Intermediate Hamiltonians for the field of an exponential charge

In the continuum in three dimensions, H = −½∇² + V(r) in atomic units, with V(r) = −1/r + (1/r + 0.1)e^(−0.2r). Bound the lowest level E with ℓ = 0 and with ℓ = 1, by splitting off a solvable Coulomb Hamiltonian H₀ and projecting the rest on N functions. Errors, in brackets, are relative to the binding energy.

Bounds are rounded outwards (lower ones down, upper ones up), and the Sturmians' κ and Z in the safe direction. Errors come from the printed numbers.

Write H = H₀ + W with W > 0. By Cauchy–Schwarz, W ≥ Σ|i⟩(B⁻¹)ᵢⱼ⟨j| for any N functions, where Bᵢⱼ = ⟨i|1/W|j⟩. Bazley takes H₀'s lowest eigenstates, so the levels are bounded below by those of an N×N matrix, but capped at the first level of H₀ that is left out. Ritz's upper bound uses ⟨i|W|j⟩ in place of B⁻¹. Integrals and eigenvalues are enclosed in interval arithmetic, and errors are measured from the middle of a validated node count's interval. The tables give that matrix's lowest eigenvalue, the cap, and the resulting bounds.

For ℓ = 0, −0.0651465569 < E < −0.0651465568, and the next level is between −0.03920 and −0.03919. The base potential −1.05/r leaves W = 0.05/r + (1/r + 0.1)e^(−0.2r). H₀'s levels begin −0.55125, −441/3200 and −49/800, and its first two reduced radial functions are r e^(−21r/20) and (1 − 21r/40)r e^(−21r/40). In the first, ⟨1/W⟩ ≈ 1.668636, whose inverse 0.599292 replaces ⟨W⟩ = 4886007/4866800 ≈ 1.00395. For N = 2, with normalized functions, B ≈ [[1.668636, −0.8844280], [−0.8844280, 12.25723]] and B⁻¹ ≈ [[0.623123, 0.0449618], [0.0449618, 0.0848287]].
N | matrix's lowest | cap | lower | Ritz | lower, next level
1 | 0.0480 | −441/3200 | −0.1379 (112%) | 0.453 (795%) | −0.1379 (252%)
2 | −0.06749 | −49/800 | −0.0675 (3.6%) | −0.0534 (18%) | −0.0613 (56%)
3 | −0.066303 | −441/12800 | −0.0664 (1.9%) | −0.06464 (0.78%) | −0.0444 (13%)
4 | −0.066145 | −0.02205 | −0.06615 (1.5%) | −0.06473 (0.64%) | −0.0419 (6.9%)
6 | −0.066052 | −9/800 | −0.06606 (1.4%) | −0.06477 (0.58%) | −0.0410 (4.6%)
The cap sets the lower bound on E at N = 1.

The deeper base −2.5/r, tuned for N = 6, has the levels −25/8, −25/32 and −25/72. In its lowest state, ⟨1/W⟩ ≈ 0.247943, whose inverse 4.03319 replaces ⟨W⟩ = 216195/35152 ≈ 6.15029. For N = 2, with normalized functions, B ≈ [[0.2479428, −0.09747845], [−0.09747845, 1.075767]] and B⁻¹ ≈ [[4.18218, 0.378959], [0.378959, 0.963908]].
N | matrix's lowest | cap | lower | Ritz | lower, next level
1 | 0.9082 | −25/32 | −0.782 (1100%) | 3.03 (4750%) | −0.782 (1900%)
2 | 0.0413 | −25/72 | −0.348 (434%) | 0.099 (252%) | −0.348 (788%)
3 | −0.05118 | −25/128 | −0.196 (201%) | −0.0423 (35%) | −0.196 (400%)
4 | −0.064561 | −1/8 | −0.1250 (92%) | −0.0633 (2.8%) | −0.1250 (219%)
6 | −0.065365 | −25/392 | −0.06537 (0.34%) | −0.06500 (0.22%) | −0.0638 (63%)
The cap sets the lower bound on E at N = 1, 2, 3 and 4.

Bound Coulomb states are not complete, but the Sturmians Sₙ, which are r e^(−κr) times Laguerre polynomials orthonormal in the weight 1/r, are. With a base −Z/r, they make H₀ + ½κ² diagonal, with entries κ(n + 1) − Z for n = 0, 1, …. Projecting W on Sₙ/r then proves E ≥ −½κ² if that diagonal plus B⁻¹ is positive, and no omitted entry is negative. Any Z ≥ 1 keeps W positive, and Z is taken about as large as the omitted entries allow. The Ritz column uses its own κ, at which −½κ² is its result. For N = 1, κ = 0.525 and Z = 1.05 give the entries −0.525 and 0, and B⁻¹ ≈ 0.848443 lifts the first to 0.32. For N = 2, κ = 0.36121 and Z = 1.08 give the entries −0.71879, −0.35758 and 0.00363. Then B ≈ [[1.27036, −0.332211], [−0.332211, 1.88309]], and the sum [[0.106461, 0.145589], [0.145589, 0.199147]] has determinant 5.2×10⁻⁶.
N | κ | Z | lower | Sturmian Ritz | time
1 | 0.525 | 1.05 | −0.1379 (112%) | −0.0444 (32%) | 60 ms
2 | 0.36121 | 1.08 | −0.065237 (0.14%) | −0.0622 (4.5%) | 0.2 s
3 | 0.3609675 | 1.44 | −0.0651488 (0.0034%) | −0.065077 (0.11%) | 0.3 s
4 | 0.360961467 | 1.8 | −0.065146591 (0.000052%) | −0.0651430 (0.0055%) | 0.4 s
From below, two Sturmians beat the best result with six bound states.

For ℓ = 1, −0.048471726 < E < −0.048471725, and the next level is between −0.030034 and −0.030033. With the base −1.05/r, H₀'s levels begin −441/3200, −49/800 and −441/12800, and its first two reduced radial functions are r²e^(−21r/40) and (1 − 7r/40)r²e^(−7r/20). In the first, ⟨1/W⟩ ≈ 9.08253, whose inverse 0.110101 replaces ⟨W⟩ = 0.18563742624. For N = 2, with normalized functions, B ≈ [[9.08253, −7.49217], [−7.49217, 63.4043]] and B⁻¹ ≈ [[0.121993, 0.0144153], [0.0144153, 0.0174752]].
N | matrix's lowest | cap | lower | Ritz | lower, next level
1 | −0.02771 | −49/800 | −0.0613 (26%) | 0.0479 (199%) | −0.0613 (104%)
2 | −0.04988 | −441/12800 | −0.0499 (2.9%) | −0.04758 (1.8%) | −0.0345 (15%)
3 | −0.049085 | −0.02205 | −0.04909 (1.3%) | −0.04830 (0.35%) | −0.0311 (3.6%)
4 | −0.048879 | −49/3200 | −0.04888 (0.84%) | −0.048388 (0.17%) | −0.03067 (2.1%)
6 | −0.048752 | −441/51200 | −0.04876 (0.59%) | −0.048423 (0.10%) | −0.03046 (1.4%)
The cap sets the lower bound on E at N = 1.

The deeper base −2.4/r, tuned for N = 6, has the levels −0.72, −0.32 and −0.18. In its lowest state, ⟨1/W⟩ ≈ 0.965602, whose inverse 1.03562 replaces ⟨W⟩ = 12462753/9282325 ≈ 1.34263. For N = 2, with normalized functions, B ≈ [[0.965602, −0.391818], [−0.391818, 2.76128]] and B⁻¹ ≈ [[1.09890, 0.155930], [0.155930, 0.384277]].
N | matrix's lowest | cap | lower | Ritz | lower, next level
1 | 0.3156 | −0.32 | −0.320 (560%) | 0.623 (1390%) | −0.320 (965%)
2 | 0.00009 | −0.18 | −0.180 (271%) | 0.0243 (150%) | −0.180 (499%)
3 | −0.04310 | −0.1152 | −0.1152 (138%) | −0.0395 (19%) | −0.1152 (284%)
4 | −0.048340 | −0.08 | −0.0800 (65%) | −0.04817 (0.62%) | −0.0800 (166%)
6 | −0.048472714 | −0.045 | −0.04847272 (0.0021%) | −0.0484706 (0.0023%) | −0.0450 (50%)
The cap sets the lower bound on E at N = 1, 2, 3 and 4.

With Sturmians, the entries are κ(n + 2) − Z. For N = 1, κ = 0.35 and Z = 1.05 give the entries −0.35 and 0, and B⁻¹ ≈ 0.510853 lifts the first to 0.16. For N = 2, κ = 0.311405 and Z = 1.24 give the entries −0.61719, −0.305785 and 0.00562. Then B ≈ [[1.4769608, −0.43334209], [−0.43334209, 1.9596397]], and the sum [[0.1068525, 0.1601101], [0.1601101, 0.2399186]] has determinant 6.6×10⁻⁷.
N | κ | Z | lower | Sturmian Ritz | time
1 | 0.35 | 1.05 | −0.0613 (26%) | −0.0380 (22%) | 70 ms
2 | 0.311405 | 1.24 | −0.048487 (0.032%) | −0.04767 (1.7%) | 0.2 s
3 | 0.3113596 | 1.55 | −0.04847241 (0.0014%) | −0.0484666 (0.011%) | 0.3 s
4 | 0.31135779 | 1.86 | −0.04847184 (0.00024%) | −0.0484702 (0.0031%) | 0.3 s
From below, three Sturmians beat the best result with six bound states.